A Landau-level droplet of five spin-polarized fermions at L = 26 with Coulomb repulsion: bounds from smaller clusters

Five spin-polarized fermions in the plane are restricted to one Landau level, with orbitals of angular momentum 0, 1, 2, … and total angular momentum L = 26, which leaves 101 states. A pair of relative angular momentum m (odd) has the energy V_m = (2m − 1)!!/(2m)!!, which is 1/r in the lowest level, scaled. Bound the least interaction energy E.

Bounds are rounded outwards (lower ones down, upper ones up), the certificate's constant down, and the first term of each S(x) up. Gaps come from the printed numbers.

The energy is Σ V_m n_m, where n_m ≥ 0 is the mean number of pairs with that m, so conditions on the n_m bound it from below. The m of the 10 pairs sum to 5/2 times the part of L that isn't in the centre of mass, so Σ m n_m ≤ 5·26/2 = 65, a mean m ≤ 13/2. The optimum, on the convex hull of V_m, is n₅ = 2.5 and n₇ = 7.5, with V₅ = 63/256 and V₇ = 429/2048, so E ≥ 2.5·(63/256) + 7.5·(429/2048) → 2.18.

The guiding-centre structure factor at wave number √x is a mean square. Averaged over directions, that says S(x) = 2.5 exp(x/2) + Σ n_m L_m(x) ≥ 0, with Laguerre's L_m. With the first term rounded up, that optimum has S(0.5) ≈ 3.22 + 2.5·(−0.446) + 7.5·(−0.518) ≈ −1.8. Imposing it at 19 points up to x = 5 gives 2.37, at n₃ ≈ 2.44, n₅ ≈ 4.44, n₁₁ ≈ 2.56 and n₁₃ ≈ 0.565 (rounded afterwards). The rounded certificate is V_m ≥ 0.3832 − 0.0167 m + 0.0891 L_m(0.5) + 0.0263 L_m(0.6) for m = 1, 3, …, 25, so E ≥ 10·0.3832 − 0.0167·65 − 0.0891·3.22 − 0.0263·3.38 ≥ 2.37.

Clusters give another bound. Let e_k(M) be the least energy of k particles with angular momentum M. Any k of the five have the same energy per pair as the whole, and a mean internal M ≤ 26(k − 1)/4, so the lower convex hull of e_k over all M ≤ 26 bounds that energy. Only M near the mean are listed, but the hull also takes in the others, bounded by diagonalization or by the hull for k − 1.
k = 3, mean M ≤ 13: for M = 8 to 18, e₃ ≥ 0.9651, 0.8085, 0.8085, 0.7785, 0.6986, 0.6986, 0.6823, 0.6234, 0.6234, 0.6117, 0.5682. The hull rests on M = 12 and 15, so E ≥ (10/3)·[(2/3)·0.6986 + (1/3)·0.6234] ≥ 2.24.
k = 4, mean M ≤ 39/2: for M = 15 to 24, e₄ ≥ 1.6933, 1.6519, 1.6131, 1.4733, 1.4733, 1.4423, 1.4038, 1.3289, 1.3289, 1.305. The hull rests on M = 18 and 22, so E ≥ (10/6)·[(5/8)·1.4733 + (3/8)·1.3289] ≥ 2.36.

From above, the best single configuration, in the orbitals 0, 5, 6, 7, 8, has n₁, n₃, …, n₁₅ ≈ 1.22, 2.93, 1.76, 0.83, 0.78, 1.06, 1.02, 0.39 and, from all its unrounded n_m, E ≤ 2.68. Diagonalization gives 0.65, 2.89, 2.09, 1.33, 0.90, 0.78, 0.72, 0.46 and E ≤ 2.53.
bound | largest matrix | E ≥ | gap/2.53 | time
pairs | 1 | 2.18 | 14% | –
pairs and S(x) | 1 | 2.37 | 6.3% | 3 ms
k = 3 | 27 | 2.24 | 11% | 20 ms
k = 4 | 108 | 2.36 | 6.7% | 30 ms

For L = 23 to 28, the best of these methods, rerun at each L, put E in [2.52, 2.73], [2.46, 2.68], [2.41, 2.54], [2.37, 2.53], [2.33, 2.50], [2.29, 2.46].